Anisotropic chiral Rabi model with a Stark term: bounds on ⟨σz⟩

A doublet (σz = ±1, σ₊ = σ₋† = |↑⟩⟨↓|) couples to untruncated oscillators a and b. In units of a's quantum,
H = a†a + b†b + 0.25σz a†a + 0.2(aσ₊ + a†σ₋) + (b†σ₊ + bσ₋).
Enclose ⟨σz⟩ in the lowest of the states that H connects to |0,0,↓⟩ (no quanta in a, none in b).

Bounds are rounded outwards (lower ones down, upper ones up), and pivots are rounded down. Widths come from the printed numbers.

aσ₊ annihilates |0,0,↓⟩, and b†σ₊ and a†σ₋ alternately generate |0,0,↓⟩, |0,1,↑⟩, |1,1,↓⟩, |1,2,↑⟩, |2,2,↓⟩, …. In this chain d(n) = ⟨n|H|n⟩ and β(n) = ⟨n−1|H|n⟩², counting sites from 0.
|j,j,↓⟩: d(2j) = j + j − 0.25j = 1.75j, β(2j) = 0.04j.
|j,j+1,↑⟩: d(2j+1) = j + (j+1) + 0.25j = 2.25j + 1, β(2j+1) = j+1.
Thus d = 0, 1, 1.75, 3.25, 3.5, 5.5, 5.25, 7.75, … and β = 0, 1, 0.04, 2, 0.08, 3, 0.12, 4, ….

The lowest state is a trial state for H + εσz, whose lowest level therefore obeys E(ε) ≤ E(0) + ε⟨σz⟩. So E(0) is needed from above, and E(±ε) from below. The state ψ = (50, −31, 3, −1) has Σψ² = 3471 and Σdψ² = 961 + 15.75 + 3.25 = 980, and the links subtract 2(1550√1 + 93√0.04 + 3√2) ≥ 3145.68, so ⟨H⟩ ≤ (980 − 3145.68)/3471 ≤ −0.6239. Its own value of σz, (−2500 + 961 − 9 + 1)/3471 ≈ −0.446, is no bound.

For ε = 0.05, d(2j) = 1.75j − 0.05 and d(2j+1) = 2.25j + 1.05. For any weight q > 0, a link can lower the energy by at most qψ(n)² + (β/q)ψ(n−1)², by a completed square. So H ≥ diag R, with R(n) = d(n) − q(n) − β(n+1)/q(n+1) and q(0) = 0. The weights q(2j) = 1.6j and q(2j+1) = 1.6(j+1) give
R(2j) = 1.75j − 0.05 − 1.6j − 0.625 = 0.15j − 0.675,
R(2j+1) = 2.25j + 1.05 − 1.6(j+1) − 0.025 = 0.65j − 0.575.
Beyond site 3, R(n) ≥ R(4) = −0.375 ≥ x = −0.6471, so there the pivots of H − x, eliminated inwards by p(n) = d(n) − x − β(n+1)/p(n+1), are at least q(n). From q(4) = 3.2, rounding down:
p(3): 3.9471 − 0.08/3.2 → 3.9221
p(2): 2.3471 − 2/3.9221 → 1.8371
p(1): 1.6971 − 0.04/1.8371 → 1.6753
p(0): 0.5971 − 1/1.6753 → 0.0001
All are positive, so E(0.05) ≥ −0.6471.

For ε = −0.05, d(2j) = 1.75j + 0.05 and d(2j+1) = 2.25j + 0.95. The same q gives R(2j) = 0.15j − 0.575 and R(2j+1) = 0.65j − 0.675. Beyond site 3, R(n) ≥ R(4) = −0.275 ≥ x = −0.6031, and from q(4) = 3.2:
p(3): 3.8031 − 0.08/3.2 → 3.7781
p(2): 2.4031 − 2/3.7781 → 1.8737
p(1): 1.5531 − 0.04/1.8737 → 1.5317
p(0): 0.6531 − 1/1.5317 → 0.0002
So E(−0.05) ≥ −0.6031.

Hence ⟨σz⟩ ≥ (−0.6471 + 0.6239)/0.05 = −0.464 and ⟨σz⟩ ≤ (−0.6239 + 0.6031)/0.05 = −0.416. With more digits in the energies:
last site kept | ε | lower | upper | width/range of σz
1 | ±0.1 | −0.55 | −0.33 | 0.11
1 | ±0.01 | −1.14 | 0.27 | 0.71
1 | ±0.001 | −7.5 | 6.6 | 7.1
3 | ±0.1 | −0.476 | −0.403 | 0.037
3 | ±0.01 | −0.4454 | −0.4359 | 0.0048
3 | ±0.001 | −0.452 | −0.429 | 0.012
6 | ±0.1 | −0.476 | −0.403 | 0.037
6 | ±0.01 | −0.4443 | −0.4370 | 0.0037
6 | ±0.001 | −0.44100 | −0.44027 | 3.7e-4

The curvature −E″(0) ≈ 0.72 adds about 0.72|ε| to the width at small ε, while errors in the energies are divided by |ε|. From the row with last site 6 and ε = ±0.001, −0.44100 ≤ ⟨σz⟩ ≤ −0.44027.